Contact forces on a line: energy bounds for AAB, ABB and AABB with masses 2 : 1

Particles on a continuous line, at zero total momentum, have H = Σpᵢ²/2mᵢ − Σgᵢⱼ δ(xᵢ − xⱼ), with ħ = 1, masses m_A = 2 and m_B = 1, and couplings g_AA = 2, g_AB = 3 and g_BB = 1. Like particles are bosons. Bound the bottom E of the spectrum of AAB, ABB and AABB, and test its stability.

Bounds given as decimals are rounded outwards (lower ones down, upper ones up), and decimal values of ε down. Percentages come from the printed numbers.

Pairs. If the kinetic energy is shared out as Σaᵢⱼpᵢⱼ², with pᵢⱼ conjugate to xᵢ − xⱼ, each attractive pair contributes at least −g²/4a. With μ the reduced mass, the naive a = 1/[2μ(N − 1)], for N particles, drops the pairs' overall motion, and Hall and Post's a = (mᵢ + mⱼ)/(2μΣm) does not. Their optimized version also mixes spectators' momenta into each pᵢⱼ (particles are numbered alphabetically). Percentages are gaps to the best upper bound, relative to its size.
For AAB, the attractive pairs AA and AB get a = (1/4, 3/8) and E ≥ −4 + 2 × (−6) = −16 (49%), or a = (2/5, 9/20) and E ≥ −5/2 + 2 × (−5) = −25/2 (17%). With p₁₂ = (p₁ − p₂)/2 and p₁₃ = (p₁ − p₃)/2 + (1/14)p₂, the shares can be a = (0.3140, 0.5061), rounded down, and E ≥ −12.08 (13%).
For ABB, the attractive pairs AB and BB get a = (3/8, 1/2) and E ≥ 2 × (−6) − 1/2 = −25/2 (69%), or a = (9/16, 1/2) and E ≥ 2 × (−4) − 1/2 = −17/2 (15%). With p₁₂ = (p₁ − p₂)/2 + (1/4)p₃ and p₂₃ = (p₂ − p₃)/2, the shares can be a = (0.6400, 0.2800), rounded down, and E ≥ −7.925 (7.4%).
For AABB, the attractive pairs AA, AB and BB get a = (1/6, 1/4, 1/3) and E ≥ −6 + 4 × (−9) − 3/4 = −171/4 (92%), or a = (1/3, 3/8, 1/3) and E ≥ −3 + 4 × (−6) − 3/4 = −111/4 (25%). With p₁₂ = (p₁ − p₂)/2, p₁₃ = (p₁ − p₃)/2 + (5/42)p₂ + (4/21)p₄ and p₃₄ = (p₃ − p₄)/2, the shares can be a = (0.24753, 0.43491, 0.17061), rounded down, and E ≥ −26.20 (18%).

Orderings. Cut space into the orderings of the particles, and split each contact's g into shares y and y′ for the two orderings that meet there. In one ordering, give the particles numbers u that step up by y from left to right. Completing the squares |∂ᵢΨ + 2mᵢuᵢΨ|², with Σmu shifted to 0, absorbs those shares and leaves the energy ε = −2[Σmu² − (Σmu)²/Σm], so E ≥ min ε. One choice is y = g/2. Another is Barta's, 2mᵢuᵢ = −∂ᵢ ln ψ for ψ = exp(−Σκᵢⱼ|xᵢ − xⱼ|) with κ = μg, and then ε is ψ's local energy. Mirror images are counted together.
For AAB, κ = 2 (AA) and 2 (AB).
ordering | ε for y = g/2 | 2mu from ψ | its ε
AAB | −42/5 | −4, 0, 4 | −12
ABA | −18 | −4, 0, 4 | −8
Halving is limited by ABA, where u = (0, 3/2, 3) and E ≥ −2[81/4 − (15/2)²/5] = −18 (68%). Barta's choice is limited by AAB, and gives E ≥ −12 (12%).
For ABB, κ = 2 (AB) and 1/2 (BB).
ordering | ε for y = g/2 | 2mu from ψ | its ε
ABB | −51/8 | −4, 3/2, 5/2 | −33/4
BAB | −9 | −5/2, 0, 5/2 | −25/4
Halving is limited by BAB, where u = (0, 3/2, 3) and E ≥ −2[27/2 − 6²/4] = −9 (22%). Barta's choice is limited by ABB, and gives E ≥ −33/4 (12%).
For AABB, κ = 2 (AA), 2 (AB) and 1/2 (BB).
ordering | ε for y = g/2 | 2mu from ψ | its ε
AABB | −63/4 | −6, −2, 7/2, 9/2 | −105/4
ABAB | −33 | −6, −1/2, 2, 9/2 | −81/4
ABBA | −99/4 | −6, −1/2, 1/2, 6 | −73/4
BAAB | −18 | −9/2, −2, 2, 9/2 | −89/4
Halving is limited by ABAB, where u = (0, 3/2, 3, 9/2) and E ≥ −2[81/2 − 12²/6] = −33 (48%). Barta's choice is limited by AABB, and gives E ≥ −105/4 (18%).

Best shares. Maximizing min ε, with y + y′ ≥ g at each contact, is a convex problem, whose solution is rounded here. The last column compares its multipliers with the orderings' probabilities in the best one-term trial state, each rounded so that they add up to 1. For AAB:
ordering | y | ε | probability
AAB | 1, 1.84 | −10.77 | 0.712 / 0.683
ABA | 1.16, 1.16 | −10.77 | 0.288 / 0.317
So E ≥ −10.77, and with six decimals in y, E ≥ −10.763 (0.45%, 0.05 s).
For ABB:
ordering | y | ε | probability
ABB | 1.64, 0.5 | −7.395 | 0.590 / 0.571
BAB | 1.36, 1.36 | −7.399 | 0.410 / 0.429
So E ≥ −7.399, and with six decimals in y, E ≥ −7.396 (0.24%, 0.01 s).
For AABB:
ordering | y | ε | probability
AABB | 1, 1.992, 0.5 | −22.30 | 0.322 / 0.298
ABAB | 1.247, 1.008, 1.59 | −22.29 | 0.331 / 0.342
ABBA | 1.41, 0.5, 1.41 | −22.30 | 0.112 / 0.123
BAAB | 1.753, 1, 1.753 | −22.31 | 0.235 / 0.237
So E ≥ −22.31, and with six decimals in y, E ≥ −22.296 (0.24%, 0.02 s).

Upper bounds. The state exp(−Σ c × gap between neighbours) is continuous if each rate c depends only on the two groups that the gap separates, and an ordering then has weight Π1/c, as does its mirror image.
For AAB, ψ has c = 4 (A|AB) and 4 (B|AA), and the weighted mean of its ε gives E ≤ −32/3. Rates (4.1, 3.8) give −10.701, and a sum of six such terms gives −10.715 (0.4 s).
For ABB, ψ has c = 4 (A|BB) and 5/2 (B|AB), and the weighted mean of its ε gives E ≤ −265/36. Rates (3.9, 2.6) give −7.372, and a sum of six such terms gives −7.378 (0.2 s).
For AABB, ψ has c = 6 (A|ABB), 9/2 (B|AAB), 8 (AA|BB) and 13/2 (AB|AB), and the weighted mean of its ε gives E ≤ −22.16. Rates (6.1, 4.4, 7.7, 6.7) give −22.216, and a sum of six such terms gives −22.243 (2.4 s).

Result. The same method bounds the fragments, whose energies are the break-up thresholds. For AAB, −10.763 ≤ E ≤ −10.715. The thresholds obey E(AB) ≥ −3 and E(AA) ≥ −2, so AAB is stable by at least 7.7. For ABB, −7.396 ≤ E ≤ −7.378. The thresholds obey E(AB) ≥ −3 and E(BB) ≥ −1/4, so ABB is stable by at least 4.3. For AABB, −22.296 ≤ E ≤ −22.243. The thresholds obey E(AAB) ≥ −10.763, E(ABB) ≥ −7.396, E(AB) + E(AB) ≥ −6.000 and E(BB) + E(AA) ≥ −2.250, so AABB is stable by at least 11.